A donor in a square quantum well in a strong magnetic field

A unit charge sits at the origin, and the electron is kept to 0 < z < 1 by hard walls, with no image forces. In effective atomic units the nonrelativistic electron has H = ½(p + A)² − 25 − 1/r, with A = 25(−y, x, 0), so B = 50, and the lowest Landau level is at 0. In the 3D continuum, enclose E, the lowest level with L_z = −2.

Bounds, including those on constants and percentages, are rounded outwards (lower ones down, upper ones up), as are the least and greatest depths. Gaps and percentages come from the printed numbers.

Since 1/r ≤ 1/z, one-dimensional hydrogen gives E ≥ −1/2. Binding is measured from the empty well's lowest level, ½π² ≈ 4.934802.

The Landau level n costs 50n. Let Vₙ(z) be the attraction's element between levels 0 and n. A unit charge at the origin has V₀ = 5·[(3 − 4ζ² + 4ζ⁴)g + 6ζ − 4ζ³]/8, with ζ = 5·|z| and g = √π exp(ζ²) erfc ζ. That peaks at (3/8)√(25π) ≤ 3.33, where (Vₙ/V₀)² = 1/12, 3/128 and 5/512 for n = 1, 2, 3, and falls as 1/|z| − 0.06/|z|³. On n ≥ 1, a computed matrix norm gives 1/r ≤ 0.53n√B, so the attraction and E use at most 0.53/√50 + 4.9349/50 ≤ 0.18 of those levels' cost. Completing the square on them puts E between the lowest levels of the 1D wells V₀ and
  W = V₀ + Y/0.82,  Y = Σ Vₙχₙ over all n ≥ 1.
Freezing z gives χₙ = Vₙ/(50n), and Schur's test allows the smoothed χₙ = (50n + ½p_z²)⁻¹Vₙ, taken on the whole line. The table's Y is summed from unrounded Vₙ.
z | axial attraction | V₀ | V₁ | V₂ | frozen Y | smoothed Y
0 | ∞ | 3.32 | 0.959 | 0.51 | 0.022 | 0.018
0.075 | 13.3 | 3.19 | 0.849 | 0.42 | 0.017 | 0.015
0.15 | 6.67 | 2.89 | 0.646 | 0.27 | 0.0093 | 0.0090
0.3 | 3.33 | 2.26 | 0.331 | 0.096 | 0.0023 | 0.0026
0.6 | 1.67 | 1.45 | 0.0962 | 0.014 | 1.9e-4 | 2.2e-4

The nodes of u″ = −q²u, q² = 2(depth + ε), count the levels below ε. Take ε = 3.09 with the frozen W's greatest depth in each step, and ε = 3.25 with V₀'s least. Start from u(0) = 0, and carry q and u′/u unrounded.
z | greatest | q | final u′/u | least | q | final u′/u
0 to 0.15 | 3.36 | 3.59 | 6.01 | 2.88 | 3.50 | 6.04
0.15 to 0.21 | 2.91 | 3.46 | 3.86 | 2.62 | 3.43 | 3.90
0.21 to 0.25 | 2.64 | 3.39 | 2.95 | 2.45 | 3.38 | 2.97
0.25 to 0.29 | 2.47 | 3.33 | 2.23 | 2.3 | 3.33 | 2.25
0.29 to 0.33 | 2.31 | 3.29 | 1.65 | 2.15 | 3.29 | 1.67
0.33 to 0.37 | 2.16 | 3.24 | 1.15 | 2.02 | 3.25 | 1.17
0.37 to 0.41 | 2.03 | 3.20 | 0.707 | 1.89 | 3.21 | 0.719
0.41 to 0.45 | 1.91 | 3.16 | 0.296 | 1.78 | 3.17 | 0.306
0.45 to 0.5 | 1.79 | 3.12 | −0.193 | 1.66 | 3.13 | −0.186
0.5 to 0.54 | 1.67 | 3.09 | −0.580 | 1.57 | 3.10 | −0.578
0.54 to 0.59 | 1.58 | 3.06 | −1.08 | 1.47 | 3.07 | −1.09
0.59 to 0.64 | 1.48 | 3.02 | −1.63 | 1.38 | 3.04 | −1.64
0.64 to 0.71 | 1.39 | 2.99 | −2.57 | 1.26 | 3.00 | −2.58
0.71 to 0.79 | 1.28 | 2.96 | −4.15 | 1.16 | 2.97 | −4.19
0.79 to 1 | 1.17 | 2.92 | −5610 | 0.946 | 2.90 | 974 (after a node)
With 0 and 1 nodes, 3.09 ≤ E ≤ 3.25.

With fine steps, and χ₁ to χ_N smoothed and used in the trial f(z)(|0⟩ + Σχₙ|n⟩):
N | lower | upper | gap/binding | seconds
0 | 3.1665 | 3.1684 | 0.11% | 0.07
1 | 3.16649 | 3.16747 | 0.055% | 0.07
3 | 3.16648 | 3.16740 | 0.052% | 0.08
10 | 3.16648 | 3.16740 | 0.052% | 0.09
Relative gaps use the electron's binding energy at the best upper bound, 1.767402. The adiabatic approximation, which keeps V₀ alone, has its level between 3.16828 and 3.16838. So the fine steps account for a gap of at most 0.0057%, and that approximation misses between 0.049% and 0.11% of the binding. The binding energy is overstated 3.1 times by 1/r ≤ 1/z.

The adiabatic state has ⟨V₀⟩ ≈ 1.78, ⟨z⟩ ≈ 0.49 and √⟨z²⟩ ≈ 0.521 (uncertified), and rms distance from the axis √(6/50) ≈ 0.346.

Varying L_z:
L_z | lower | upper
0 | 2.7918 | 2.7971
−1 | 3.0145 | 3.0163
−2 | 3.16648 | 3.16740
−3 | 3.28188 | 3.28248
−4 | 3.37453 | 3.37498
−5 | 3.45162 | 3.45197